Exact dimer ground states of a spin-½ chain with two dimers and a lone spin per cell

Each cell n ∈ ℤ has spins aₙ, bₙ, cₙ, dₙ and fₙ of length ½ (ħ = 1), in that order. With Tₙ = aₙ + bₙ and Uₙ = cₙ + dₙ,

H = D + λV, D = Σₙ [0.5 Tₙ² + 0.5 Uₙ²], V = Σₙ [dₙ·Tₙ₊₁ + 2 dₙ·Tₙ + 2 fₙ·Uₙ + aₙ₊₁·Uₙ].

Singlets on these dimers have energy 0. Bracket the range −λ₋ ≤ λ ≤ λ₊ in which no state is lower.

Bounds are rounded outwards (lower ones down, upper ones up), but values after ≈ are rounded to the nearest. Percentages come from the printed bounds.

If C is a spin, or a sum of spins, outside a dimer of total spin T, and has length at most ℓ, then −r T²/2 ≤ C·T ≤ ℓ T²/2, with r = 1 for ℓ = ½ and ℓ + 1 otherwise, the triplet being the worst case. H ≥ 0 as long as each dimer's term in D pays for its terms in λV.

For λ > 0, the terms of V, grouped by dimer, obey (dₙ₋₁ + dₙ)·Tₙ + dₙ·Tₙ ≥ −(2 + 1) Tₙ²/2 and (fₙ + aₙ₊₁)·Uₙ + fₙ·Uₙ ≥ −(2 + 1) Uₙ²/2, so λ₊ ≥ 1/3. H is also the sum of the translates of

0.28 T₁² + 0.22 T₂² + 0.5 U₁² + λ[d₁·T₂ + 2 d₁·T₁ + 2 f₁·U₁ + a₂·U₁],

which on a₁…b₂ first turns negative at |λ| = 0.3566 for total spin ½, 0.4028 for 3/2 and 0.6156 for 5/2 (and no sooner for any other), so λ₊ ≥ 0.356.

Any state with ⟨λV⟩ < 0 wins once |λ| > ⟨D⟩/|⟨V⟩|. Trial states that gained little or nothing are left out. As a product state that repeats every two cells, couple a₁ with b₁ to a singlet, so that ⟨a₁·b₁⟩ = −3/4; likewise c₁ with f₁; likewise d₁ with a₂; likewise b₂ with d₂; likewise c₂ with f₂. Per cell this has ⟨D⟩ = 9/8 and ⟨V⟩ = −3, so λ₊ ≤ 3/8 ≈ 0.3750. The best state of a finite run, with singlets and unpolarized lone spins elsewhere, gives λ₊ ≤ 0.3678 on c₁…f₂ (total spin 0), 0.3637 on c₁…b₃ (0) and 0.3632 on c₁…d₃ (0). The shares printed above for a₁…b₂ are rounded, so its optimized bound below is higher. Sharing each term among its copies in a cluster, equally or optimally, gives these lower bounds on λ₊:

best cluster tried of each length | equal shares | optimized | short of 0.3632 by | time
a₁…b₂ | 0.339 | 0.3572 | 1.7% | 0.03 s
a₁…c₂ | 0.339 | 0.3572 | 1.7% | 0.04 s
a₁…d₂ | 0.214 | 0.3573 | 1.6% | 0.08 s
a₁…f₂ | 0.285 | 0.3573 | 1.6% | 0.2 s
a₁…a₃ | 0.313 | 0.3593 | 1.1% | 0.7 s
a₁…b₃ | 0.315 | 0.3600 | 0.88% | 3 s

So 0.36 ≤ λ₊ ≤ 0.3632. The lower bound comes from the row a₁…b₃, and the upper from the finite run c₁…d₃, by separate certificates that are not printed.

For λ < 0, the terms of −V, grouped by dimer, obey −(dₙ₋₁ + dₙ)·Tₙ − dₙ·Tₙ ≥ −(1 + 1/2) Tₙ²/2 and −(fₙ + aₙ₊₁)·Uₙ − fₙ·Uₙ ≥ −(1 + 1/2) Uₙ²/2, so λ₋ ≥ 2/3.

As a product state that repeats every cell, point a₁, b₁, c₁, d₁, f₁ up. Per cell this has ⟨D⟩ = 2 and ⟨V⟩ = 3, so λ₋ ≤ 2/3. So λ₋ = 2/3 exactly.